The mean repulsion in the lowest ²P° level of Ar¹⁵⁺, from bounds on energies

Ar¹⁵⁺ has three electrons around a clamped point nucleus of charge Z = 18. In the continuum, H = Σᵢ(pᵢ²/2 − 18/rᵢ) + Σᵢ<ⱼ 1/rᵢⱼ hartree. The sector ²P° has spin 1/2, L = 1 and odd parity, with multiplets at E₁ ≤ E₂ ≤ …. Enclose the mean of A = Σᵢ<ⱼ 1/rᵢⱼ in the exact state at E₁.

Bounds are rounded outwards (lower ones down, upper ones up), with the last percentage rounded down. Widths and that percentage come from the printed numbers.

Let E(s) be the lowest ²P° level of H + sA. Using the exact state as a trial function for it gives E(s) ≤ E₁ + s⟨A⟩. So an upper bound on E₁ and a lower bound on E(s) confine ⟨A⟩, from below if s > 0 and from above if s < 0. With 300 Gaussians exp(−Σ aᵢⱼ rᵢ·rⱼ) times one component of a vector u, with u linear in the rᵢ, projected on ²P°, E₁ ≤ −345.349271. That state has ⟨A⟩ = 18.613, which isn't a bound. A separate calculation gives E₁ ≥ −345.350 and E₂ ≥ −327.261.

The free step is s = −1, where the sector begins with 1s²2p at −364.5. It gives ⟨A⟩ ≤ 19.151. For comparison, unscreened orbitals (1s²2p) have, in Slater integrals, F⁰(1s,1s) + 2F⁰(1s,2p) − G¹(1s,2p)/3 = (5/8 + 118/243 − 112/6561)Z ≈ 1.0935Z = 19.683.

Smaller steps need Temple's inequality, and so a lower bound ρ on the second level of H + sA. For s > 0, A ≥ 0 lets ρ stay at −327.261. For s < 0, H + sA = (1 − |s|)H + |s|(H − A), so ρ = −327.261(1 − |s|) − 364.5|s| will do. We reoptimize the Gaussians for each s, and use the form of the inequality that weights the residual by inverse kinetic energy, in ball arithmetic. The sixth column is the width of E(s)'s enclosure divided by the size of s.
s | ρ | E(s) ≤ | E(s) ≥ | ⟨A⟩ | width per step | seconds
−0.3 | −338.433 | −350.981957 | −350.982886 | ≤ 18.779 | 0.0031 | 13
−0.1 | −330.985 | −347.216032 | −347.216748 | ≤ 18.6748 | 0.0072 | 13
−0.03 | −328.379 | −345.908162 | −345.908843 | ≤ 18.6524 | 0.023 | 13
−0.01 | −327.634 | −345.535460 | −345.536126 | ≤ 18.6855 | 0.067 | 13
0.01 | −327.261 | −345.163191 | −345.163854 | ≥ 18.5417 | 0.066 | 13
0.03 | −327.261 | −344.791357 | −344.791982 | ≥ 18.5763 | 0.021 | 14
0.1 | −327.261 | −343.493352 | −343.494097 | ≥ 18.5517 | 0.0075 | 13
0.3 | −327.261 | −339.814169 | −339.815088 | ≥ 18.447 | 0.0031 | 14

The best steps are 0.03 and −0.03, so 18.5763 ≤ ⟨A⟩ ≤ 18.6524, a width of 0.41% of 18.613. At s = 0 the same inequality gives E₁ ≥ −345.349927, a width of only 6.6×10⁻⁴. The upper bounds at s = 0 and ±0.3 bend as −0.54s², so a step costs about 0.54|s| + 6.6×10⁻⁴/|s|. That is least at |s| = 0.035, where the two sides add up to 0.076, against the actual 0.076.

With −345.349927 ≤ E₁ ≤ −345.349271, the virial theorem 2E₁ = ⟨A⟩ − 18⟨Σ1/rᵢ⟩ puts ⟨Σ1/rᵢ⟩ in [39.4041, 39.4085], against 40.50 without repulsion. By Jensen's inequality the mean distance between two electrons is at least 3/18.6524 ≥ 0.160, and the trial state's is 0.258. The unscreened 19.683 is at least 5.5% too high.